Relaxation rate of a facilitated spin chain

In equilibrium the sites of an infinite chain independently hold 0 or 1, with probabilities 1/3 and 2/3. Site i is redrawn at rate 1 if at least one of the sets {i + 1, i + 2} and {i + 1, i + 3} holds only 1's, and is frozen otherwise. Bound the generator's gap Δ.

All bounds are rounded outwards (lower ones down, upper ones up). The percentage width comes from the printed bounds, as does the percentage after “at least”, which is rounded down.

Minus the generator is H = Σhᵢ, where hᵢ = g(1 − average over site i), and the rate g depends on the context, which is written with a dot for that site. A site with 111 on its right is always mobile, so that string can spread to free any site, and only constants are invariant.

On 2 free sites (in parentheses) between fixed ones, the nonzero blocks of H are
(00,01,10,11)101 (and 2 more with this spectrum): [[2,−2,0,0], [−1,3,0,−2], [0,0,2,−2], [0,−1,−1,2]]/3, characteristic polynomial x(x − 1)(3x² − 6x + 2), eigenvalues 0, (3 − √3)/3, 1, (3 + √3)/3
(01,11)010 (and 2 more with this spectrum): [[2,−2], [−1,1]]/3, eigenvalues 0, 1

On 3 free sites, the nonzero blocks of H are
(000,001,010,011,100,101,110,111)101 (and 2 more with this spectrum): [[2,−2,0,0,0,0,0,0], [−1,3,0,−2,0,0,0,0], [0,0,4,−2,0,0,−2,0], [0,−1,−1,4,0,0,0,−2], [0,0,0,0,2,−2,0,0], [0,0,0,0,−1,3,0,−2], [0,0,−1,0,0,0,3,−2], [0,0,0,−1,0,−1,−1,3]]/3, characteristic polynomial x(x − 1)²(3x² − 6x + 2)(9x³ − 36x² + 39x − 8), eigenvalues 0, 0.266, (3 − √3)/3, 1 (×2), 1.48, …
(001,011,101,111)010 (and 2 more with this spectrum): [[2,−2,0,0], [−1,3,0,−2], [0,0,2,−2], [0,−1,−1,2]]/3, characteristic polynomial x(x − 1)(3x² − 6x + 2), eigenvalues 0, (3 − √3)/3, 1, (3 + √3)/3
(010,110)100 (and 2 more with this spectrum): [[2,−2], [−1,1]]/3, eigenvalues 0, 1

Upper bounds. A test function Σₓe^(ikx)uₓ gives Δ ≤ f/S, its Dirichlet form over its variance, per site. Below, [w] is 1 where the string w occurs and 0 elsewhere. For u = [000000] at k = 0, f sums probability × rate × |change|² over one direction of each move that contributes: 00000(1→0)101 8/19683 × 1/3 × 1; 00000(1→0)11 8/6561 × 1/3 × 1. S is the Fourier sum of the covariances at all distances, and both come from unrounded values. The best few distinct bounds from each length of string, with k the best multiple of π/2 or π/3 for each u:
u | mean | covariance at distance 0, 1, … | k | S | f | Δ ≤
[0] | 1/3 | 2/9 | 0 | 2/9 | 32/243 | 16/27
[00] | 1/9 | 8/81, 2/81 | 0 | 4/27 | 32/729 | 8/27
[10] | 2/9 | 14/81, −4/81 | π | 22/81 | 64/729 | 32/99
[000] | 1/27 | 26/729, 8/729, 2/729 | 0 | 46/729 | 32/2187 | 16/69
[100] | 2/27 | 50/729, −4/729, −4/729 | π/2 | 58/729 | 64/2187 | 32/87
[0000] | 1/81 | 80/6561, 26/6561, 8/6561, 2/6561 | 0 | 152/6561 | 32/6561 | 4/19
[00000] | 1/243 | 242/59049, 80/59049, 26/59049, 8/59049, … | 0 | 158/19683 | 32/19683 | 16/79
[000000] | 1/729 | 0.00137, 0.000455, 80/531441, 26/531441, … | 0 | 1444/531441 | 32/59049 | 72/361
Optimizing u on 2, 3, 7, 9 sites (2, 4, 64, 256 parameters, 0.5 s) gives Δ ≤ 8/27, 0.214, 0.130, 0.117.

Lower bounds. Let εₘ be the least nonzero level of m consecutive terms with the worst fixed boundary. Terms more than 3 apart commute, so their products are ≥ 0, and ‖h‖ ≤ 1. Squaring the block and adding its translates, as Knabe did, then gives Δ ≥ (mεₘ − 3²)/(m − 3), which no length below makes positive. More flexibly, a semidefinite program makes Σᵢⱼhᵢhⱼ/(m − |i − j|) − γΣhᵢ/m + Y⊗1 − 1⊗Y ≥ 0 on the block, where Y acts on the excited states of m − 1 terms, within each class of strings that they connect. Over all translates Y cancels and only distant products are missing, so H² ≥ γH and Δ ≥ γ.
m | largest matrix | εₘ ≥ | that boundary | unknowns in Y | γ | seconds
4 | 16 | 0.2066 | …101 | 105 | fails (≈ −0.054) | 0.05
5 | 32 | 0.1732 | …101 | 468 | 0.0443 | 0.3
6 | 64 | 0.1524 | …101 | 1977 | 0.0635 | 3
7 | 128 | 0.1384 | …101 | 8130 | 0.0740 | 97
8 | 256 | 0.1285 | …101 | – | not run | 0.1

What mattered at m = 6. Each version of that inequality is limited by a worst block state (uncertified), whose products at distance 0, 1, … add up to about the best γ, in units of its energy. With Y = 0 it has 17, 22, 14, 18, 19, 10% of its energy on successive terms (averaged over degenerate states), whereas Y forces equal shares.
version | % of its energy in the leading contexts | products by distance | γ
Y = 0 | ·111: 55, ·101: 26, ·110: 19 | 1.000, −0.711, 0.025, −0.452, 0.029, 0.002 | none
no products beyond distance 3 | ·111: 49, ·101: 32, ·110: 19 | 1.000, −0.641, 0.032, −0.400 | none
full | ·111: 53, ·101: 27, ·110: 20 | 1.0000, −0.6996, 0.0109, −0.2762, 0.0249, 0.0035 | 0.0635

So 0.0740 ≤ Δ ≤ 0.117, a width of 37% of the upper bound. The level ε₈ exceeds Δ by at least 9.8%.